Spectral gap of a quantum graph with 13 vertices and 17 wires

The wires are AB, AC, AE, BD, BE, CI, CK, DH, DL, EF, EJ, FG, FH, GI, GJ, HI, JM of length 1. The Hamiltonian is −d²/dx², with ψ continuous and outgoing slopes that add up to zero at each vertex, so λ₁ = 0. Bound the gap λ₂. Then enclose the next levels.

Bounds are rounded outwards (lower ones down, upper ones up). Percentages and ratios come from the printed bounds.

Cutting CK, DL or JM disconnects the graph, so rearrangement compares it only with an interval of the same length 17 (Nicaise): λ₂ ≥ π²/289 ≥ 0.0341.

From above, take ψ linear on each wire, with A = −2, B = −4, C = −2, D = −8, E = 2, F = 2, G = 5, H = −3, I = 0, J = 9, K = −2, L = −11, M = 12.

wire | ℓ | ∫ψ′² | ∫ψ | ∫ψ²
AB | 1 | 4 | −3 | 28/3
AC | 1 | 0 | −2 | 4
AE | 1 | 16 | 0 | 4/3
BD | 1 | 16 | −6 | 112/3
BE | 1 | 36 | −1 | 4
CI | 1 | 4 | −1 | 4/3
CK | 1 | 0 | −2 | 4
DH | 1 | 25 | −11/2 | 97/3
DL | 1 | 9 | −19/2 | 91
EF | 1 | 0 | 2 | 4
EJ | 1 | 49 | 11/2 | 103/3
FG | 1 | 9 | 7/2 | 13
FH | 1 | 25 | −1/2 | 7/3
GI | 1 | 25 | 5/2 | 25/3
GJ | 1 | 16 | 7 | 151/3
HI | 1 | 9 | −3/2 | 3
JM | 1 | 9 | 21/2 | 111
all | 17 | 252 | −1 | 411

With its mean removed, λ₂ ≤ 252/(411 − (−1)²/17) = 306/499 ≤ 0.6133.

On all such functions, ∫ψ′² − 0.6∫ψ² has the diagonal (2.4, 2.4, 2.4, 2.4, 3.2, 2.4, 2.4, 2.4, 2.4, 2.4, 0.8, 0.8, 0.8) and the off-diagonals −1.1 for ℓ = 1. Of its pivots 2.40, 1.90, 1.76, 1.71, 0.159, −5.20, 2.63, 4.78, 2.77, 2.50, 0.272, 0.126, 0.026, one is negative, so these functions' gap exceeds 0.6. The rest of a general ψ vanishes at the vertices, adds its energy without a cross term, and costs at least π². By Cauchy–Schwarz, 1/λ₂ ≤ 1/0.6 + 1/π², so λ₂ ≥ 0.5656. Dividing the wires into equal elements, the same two arguments give:

length | nodes | lower | upper | width/upper | time
1 | 13 | 0.574 | 0.610 | 5.9% | 2 ms
1/2 | 30 | 0.5796 | 0.5884 | 1.5% | 3 ms
1/4 | 64 | 0.5808 | 0.5830 | 0.38% | 3 ms
1/8 | 132 | 0.58113 | 0.58168 | 0.095% | 10 ms

On a wire of length ℓ, a solution of energy k² is fixed by its end values, which allows an exact count. The number of levels below k² is Σ⌊kℓ/π⌋ plus the number of negative Gaussian pivots of the vertex matrix with diagonal Σ cot kℓ and off-diagonals −1/sin kℓ.

Here every kℓ is below π, so only the pivots count.

k | pivots, A to M | count
0.76238 | 3.14, 2.47, 2.29, 2.23, 0.102, −17.4, 3.26, 5.65, 3.48, 3.24, 0.342, 0.142, 2.7×10⁻⁵ | 1
0.76239 | 3.14, 2.47, 2.29, 2.23, 0.102, −17.4, 3.26, 5.65, 3.48, 3.24, 0.342, 0.142, −3.4×10⁻⁵ | 2

The count alone gives 0.581223 ≤ λ₂ ≤ 0.581239, and its lower bound is 17 times the first one.

The same count encloses the next levels, here beside Friedlander's lower bound (nπ/34)² and the levels ((n − 1)π/17)² of an interval, which are no bound in general.

n | Friedlander | interval | lower | upper
3 | 0.0768 | 0.137 | 0.6334 | 0.6335
4 | 0.136 | 0.307 | 0.9288 | 0.9289
5 | 0.213 | 0.546 | 1.305 | 1.306
6 | 0.307 | 0.854 | 2.322 | 2.323
7 | 0.418 | 1.23 | 2.467 | 2.468
8 | 0.546 | 1.67 | 3.252 | 3.254
9 | 0.691 | 2.19 | 3.552 | 3.554
10 | 0.853 | 2.77 | 4.364 | 4.366
11 | 1.03 | 3.42 | 5.472 | 5.474
12 | 1.22 | 4.13 | 6.138 | 6.139